Exactly solvable pieces for the spin-5/2 Heisenberg model on the rhombus-decorated body-centred cubic lattice

Spins 5/2 sit on the infinite body-centred cubic lattice with every bond replaced by two paths of two bonds. Its 3D cell has nine sites (A, B1 to B8), and B1(0,0,−1) is B1 shifted by (0,0,−1) cells. Each cell's 16 bonds are equivalent, with J = 1: A–B1, A–B1(0,0,−1), A–B2, A–B2(0,0,−1), A–B3, A–B3(1,0,0), A–B4, A–B4(−1,−1,−1), A–B5, A–B5(0,−1,0), A–B6, A–B6(0,−1,0), A–B7, A–B7(1,0,0), A–B8, A–B8(1,1,1).
H = Σ J Sᵢ·Sⱼ counts each bond once, with ħ = 1. Bound the ground-state energy per site, e.

Decimal bounds are rounded outwards (lower ones down, upper ones up). Gaps and percentages come from the printed numbers.

Let c be the mean of ⟨S·S⟩ over the bonds. There are 16/9 bonds per site, so e = (16/9)c. An operator inequality on a small piece, averaged over its symmetry copies, constrains c in any state. Minimizing e under such constraints gives a lower bound. A piece's sites are numbered as listed, and a sum of spins shares its letter with its quantum number.

Single bonds allow −35/4 ≤ c ≤ 25/4, so e ≥ −140/9, with the optimum c = −35/4.

Stars.
(a) On the 16-arm star {A, B1, B2, B3, B4, B5, B6, B7, B8, B1(0,0,−1), B2(0,0,−1), B3(1,0,0), B5(0,−1,0), B6(0,−1,0), B7(1,0,0), B4(−1,−1,−1), B8(1,1,1)}, K = S₂+…+S₁₇ and T = S₁+K give S₁·K = (1/2)T(T+1) − (1/2)K(K+1) − 35/8, with minimum −205/2 at (K, T) = (40, 75/2) (next −100 at (39, 73/2), then −195/2 at (38, 71/2)). Its 16 bonds give 16c ≥ −205/2, which the last optimum's −140 violates.
By (a), e = (1/9)(16c) ≥ −205/18, now at c = −205/32.

Complete multipartite pieces.
(b) On the square {A, A(1,0,0), B3(1,0,0), B7(1,0,0)} (opposite corners first), K = S₁+S₂, L = S₃+S₄ and T = K+L give K·L = (1/2)T(T+1) − (1/2)L(L+1) − (1/2)K(K+1), with minimum −30 at (K, L, T) = (5, 5, 0) (next −29 at (5, 5, 1)). Its four bonds give 4c ≥ −30, which the last optimum's −205/8 satisfies.
They gain nothing, as c = −205/32 still satisfies the one inequality kept for these pieces.

Trial states give upper bounds.
Put B1, B2, B3, B4, B5, B6, B7 and B8 down and A up in every cell. Then 16 of 16 bonds are antiparallel, so c = −25/4 and e ≤ −100/9 < −11.1111.
On each antiparallel bond, with i up and j down, now apply exp(−2iθ SˣᵢSʸⱼ), and write s = sin θ, u = cos θ. These gates commute, and a partner of spin S shortens a site's mean spin by u^(2S). Summing 2S over a site's partners gives m = 80 (A) and 10 (B1, B2, B3, B4, B5, B6, B7, B8). With g = uᵐ⁻¹, a gated bond's ⟨S·S⟩ is multiplied by gᵢgⱼ + s(gᵢ + gⱼ):
  c = −(25/4)u⁸⁸ − (25/4)su⁹ − (25/4)su⁷⁹
At s = 0.02, c ≈ −6.38876 and e ≤ −11.3577.

Each row keeps the pieces above it, except in the last column. Gaps run from the exact fractions above to the −11.3577 of the gated state, relative to its magnitude.
pieces added | inequalities kept for these pieces (the strongest for each left side) | e ≥ | gap | e ≥ from these and single bonds
single bonds | 2 | −15.5556 | 37% | −15.5556
stars | 1 | −11.3889 | 0.27% | −11.3889
complete multipartite pieces | 1 | −11.3889 | 0.27% | −13.3334
The last column also rests on:
  for complete multipartite pieces, e = (4/9)(4c) ≥ −40/3

So −11.3889 ≤ e ≤ −11.3577.